Rydberg blockade on a 22-site patch of the kagome lattice, at detuning Δ = 1

22 atoms sit on a triangular grid of spacing 1 (dots are empty):
 .   .   1   2   3   4   .   .
   .   5   .   6   .   7   .
 8   9  10  11  12  13  14  15
   .   .  16   .  17   .   .
 .   .  18  19  20  21   .   .
   .   .   .  22   .   .   .
A radius of 2.3 blockades 94 pairs. No such pair may be doubly excited. In units of half the Rabi frequency, H = −Σ σˣᵢ − Δk on the allowed configurations, where k counts excited atoms and Δ = 1. Bound the lowest energy E₀.

Bounds, including those on Hψ/ψ, ⟨k⟩ and the cliques' levels, are rounded outwards (lower ones down, upper ones up). Widths come from the printed bounds.

Keeping the blockade only inside the cliques {1,2,5,6,10,11}, {3,4,7,12,13}, {8}, {9,16,18}, {14,15}, {17,19,20,21,22} enlarges the space, which can only lower the energy. Each clique is then a superatom whose drive grows as √size, with lowest level −(1 + √(1 + 4×6))/2 = −3, −(1 + √(1 + 4×5))/2 > −2.792, −(1 + √(1 + 4×3))/2 > −2.303, −(1 + √(1 + 4×2))/2 = −2 and −(1 + √(1 + 4×1))/2 > −1.619, so E₀ ≥ −3 − 2×2.792 − 2.303 − 2 − 1.619 = −14.506.

Off-diagonal elements are ≤ 0, so E₀ ≥ min Hψ/ψ for any ψ > 0 (Barta). The N(k) configurations with k excitations leave at most F(k) atoms free to be excited. Take ψ = 0.67ᵏ. Then Hψ/ψ (last column) is lowest for an excited set that leaves the most free:
k | N | such a set | its free atoms | F | −k/0.67 − k − 0.67F ≥
0 | 1 | {} | {1…22} | 22 | −14.74
1 | 22 | {8} | {1,2,3,4,6,7,11…22} | 18 | −14.56
2 | 137 | {8,15} | {1,2,3,4,6,11,12,16…22} | 14 | −14.37
3 | 296 | {1,8,15} | {4,12,16…22} | 9 | −13.51
4 | 212 | {1,4,8,15} | {16…22} | 7 | −14.67
5 | 38 | {1,4,8,15,18} | {17,21} | 2 | −13.81
6 | 3 | {1,4,8,15,16,21} | {} | 0 | −14.96
So this ψ gives E₀ ≥ −14.96. From above, ψ = 0.6ᵏ weights the rows by N×0.36ᵏ ≈ 1, 7.92, 17.8, 13.8, 3.56, 0.230, 0.00653. The unrounded weights give ⟨k⟩ ≥ 2.264, so E₀ ≤ −(1 + 2/0.6)⟨k⟩ ≤ −9.81.

Now let ψ be any function of k. Barta gives E₀ ≥ −14.14 if every ratio r(k) = ψ(k+1)/ψ(k) has F(k)r(k) ≤ 14.14 − k − k/r(k−1). Rounding each down:
  r(0) = 14.14/22 → 0.642
  r(1) = (14.14 − 1 − 1/0.642)/18 → 0.643
  r(2) = (14.14 − 2 − 2/0.643)/14 → 0.644
  r(3) = (14.14 − 3 − 3/0.644)/9 → 0.72
  r(4) = (14.14 − 4 − 4/0.72)/7 → 0.654
  r(5) = (14.14 − 5 − 5/0.654)/2 → 0.747
and finally 14.14 − 6 − 6/0.747 ≈ 0.11 ≥ 0. This is a tridiagonal eigenproblem with squared off-diagonals (k+1)F(k) = 22, 36, 42, 36, 35, 12. Rayleigh's upper bound replaces F(k) by its mean (k+1)N(k+1)/N(k), giving 22, 2²×137/22 ≈ 24.9, 3²×296/137 ≈ 19.4, 4²×212/296 ≈ 11.5, 5²×38/212 ≈ 4.48, 6²×3/38 ≈ 2.84.

Or each excited atom brings its own factor:
atoms | neighbours | factor | true occupation ≈
8, 15 | 8: {5,9,10} | 1.05 | 0.63
22 | 22: {16…21} | 0.49 | 0.05
1, 4 | 1: {2,3,5,6,9,10,11} | 0.9 | 0.44
9, 14 | 9: {1,5,8,10,11,16,18} | 0.51 | 0.01
18, 21 | 18: {9,10,11,16,19,20,22} | 0.72 | 0.33
2, 3 | 2: {1,3,4,5,6,10,11,12} | 0.55 | 0.05
5, 7 | 5: {1,2,6,8,9,10,11,16} | 0.42 | 0.03
19, 20 | 19: {10,11,12,16,17,18,20,21,22} | 0.44 | 0.03
10, 13 | 10: {1,2,5,6,8,9,11,12,16,18,19} | 0.35 | 0.01
16, 17 | 16: {5,6,9,10,11,12,17,18,19,20,22} | 0.72 | 0.12
6 | 6: {1…5,7,10,11,12,13,16,17} | 0.37 | 0.02
11, 12 | 11: {1,2,3,5,6,9,10,12,13,16…20} | 0.35 | 0.02
Of the 709 configurations, none is worse than the first of these three:
  {2,7,8,18,21} excited, none free: −5 − 1/0.55 − 1/0.42 − 1/1.05 − 2/0.72 ≥ −12.930
  {3,5,15,17,18} excited, none free: −5 − 1/0.55 − 1/0.42 − 1/1.05 − 2/0.72 ≥ −12.930
  {4,8,11,15,22} excited, none free: −5 − 1/0.9 − 2/1.05 − 1/0.35 − 1/0.49 ≥ −12.914
So E₀ ≥ −12.930, against −14.96 with one factor.

Barta's and Rayleigh's bounds, each optimized separately, with parameters counted after symmetry and widths relative to the 4.8429 that driving provably gains below −6:
  ψ(k), from the two tridiagonal eigenvalues (6 parameters): [−14.1313, −9.9396], 87%
  a factor per excited atom (12 parameters): [−12.8996, −10.7675], 44%
  × a function of k (17 parameters): [−11.9434, −10.7921], 24%
  × a factor per free atom (28 parameters, 0.1 s): [−11.1123, −10.8367], 5.7%
  × pair factors at distance 2 in the blockade graph (77 parameters, 0.6 s): [−10.9473, −10.8402], 2.2%
  eigenvector (all 709 configurations): [−10.8430, −10.8429]

Elsewhere ψ(k) gives [−4.56, −3.93] at Δ = −4, [−10.95, −7.91] at Δ = 0, [−18.05, −13.45] at Δ = 2 and [−120.61, −120.14] at Δ = 20. For large Δ the ends approach −6Δ − 12/Δ and −6Δ − 2.84/Δ.